A spin glass with local fields on the triangular lattice, repeating every 12 sites

The infinite triangular lattice consists of the integer points (x, y), with metric R² = x² + xy + y². Spins σ = ±1 have H = −Σ J σσ′ − Σ η σ, with bonds on the pairs at R² = 1. The couplings have periods (4,0) and (0,3). Counting x from 0 along each row, the rows y = 0 to 2 of a cell are abcd, efgh, ijkl. Two letters name a bond, which may cross into the next cell. Unless listed, J = 1 and η = 0.

Sample 1: J = −1 on ck, cl, di, el, hk, il; η = −1 on b; η = 1 on f; η = 2 on j, k.
Sample 2: J = −1 on ad, ah, be, cl, jk, kl; η = 1 on d; η = −2 on a; η = 2 on b, c.
Sample 3: J = −1 on bj, cl, eh, fg, hk, jk; η = −1 on b, e; η = −2 on i; η = 2 on a.
Sample 4: J = −1 on aj, bk, dh, ef, il; η = 1 on i.

Bound each sample's ground-state energy per cell, E₀, over all configurations of the infinite lattice.

Per cell, E = −S + 2W, where S is the sum of the strengths |J| and |η|, and W is that sum over the broken (positive) terms. A loop with a negative product of J, or a path [a…b] with a negative product of J and its two end fields, must break one of these terms. If such loops and paths are weighted so that those through each term add to at most its strength, their total weight is at most W. Those tried here repeat no letter, paths have at most 6 terms, and loops must close in the infinite lattice.

Sample 1 has S = 42. Its shortest candidates have 3 terms ([bf], [bj], [bk], adi, bck, cdl, ehl, ghk, hkl), and the best weights give W ≥ 6. Breaking ad, bc, cd, eh, hk, b in every cell (a single letter is a field) would pay for these, but gives aelh no break. Allowing up to 4, 5 terms (31, 100 candidates) gives 13/2, 7.
The certificate puts weight 1 on adi, bck, cdl, ehl, ghk, [bj], [jilk]. So E₀ ≥ −42 + 2·7 = −28.
Setting σ = +1 on the whole cell breaks ck, cl, di, el, hk, il, b, so W = 7 and E₀ = −28. The shortest loops and paths proved 86% of W. A ground state can break terms with spare strength only at zero density, and here these are ab, ae, ah, aj, be, bf, cf, cg, dg, dh, ef, ei, fg, fi, fj, gj, jk, f, k.

Sample 2 has S = 43. Its shortest candidates have 3 terms ([ab], abe, adi, aeh, bef, bjk, cdl, gjk, hkl), and the best weights give W ≥ 7. Breaking ab, ad, ah, bf, cd, hk, jk in every cell would pay for these, but gives aebj no break. Allowing up to 4 terms (32 candidates) gives 8.
The certificate puts weight 1 on aeh, adi, bef, cdl, gjk, hkl, [ab], [ajb]. So E₀ ≥ −43 + 2·8 = −27.
Setting σ = +1 on the whole cell breaks ad, ah, be, cl, jk, kl, a, so W = 8 and E₀ = −27. The shortest loops and paths proved 88% of W. Strength is spare on bc, bk, cf, cg, ck, dg, dh, ei, el, fg, fi, fj, gh, ij, il, c, d.

Sample 3 has S = 42. Its shortest candidates have 3 terms ([ab], [ae], [ai], abj, aeh, cdl, cfg, ckl, ehl, fgj, ghk, gjk, hkl), and the best weights give W ≥ 7. Breaking ab, ae, ai, cl, fg, gk, hl in every cell would pay for these, but gives [aji] no break. Allowing up to 4 terms (34 candidates) gives 8.
The certificate puts weight 1 on aeh, abj, cfg, cdl, gjk, hkl, [ai], [adi]. So E₀ ≥ −42 + 2·8 = −26.
Setting σ = −1 on the whole cell breaks bj, cl, eh, fg, hk, jk, a, so W = 8 and E₀ = −26. The shortest loops and paths proved 88% of W. Strength is spare on bc, be, bf, bk, ck, dg, dh, ef, ei, el, fi, fj, gh, ij, il, b, e.

Sample 4 has S = 37. Its shortest candidates have 3 terms (abj, adh, aij, bck, bef, bjk, dgh, dil, efi, eil), and the best weights give W ≥ 5.
The certificate puts weight 1 on abj, bef, bck, dil, dgh. So E₀ ≥ −37 + 2·5 = −27.
Setting σ = +1 on the whole cell breaks aj, bk, dh, ef, il, so W = 5 and E₀ = −27. Strength is spare on ad, ae, ah, ai, cd, cf, cg, cl, eh, ei, el, fg, fi, fj, gj, gk, hk, hl, ij, jk, kl, i.

All this took 0.3 s, with the cell's loops and paths already listed.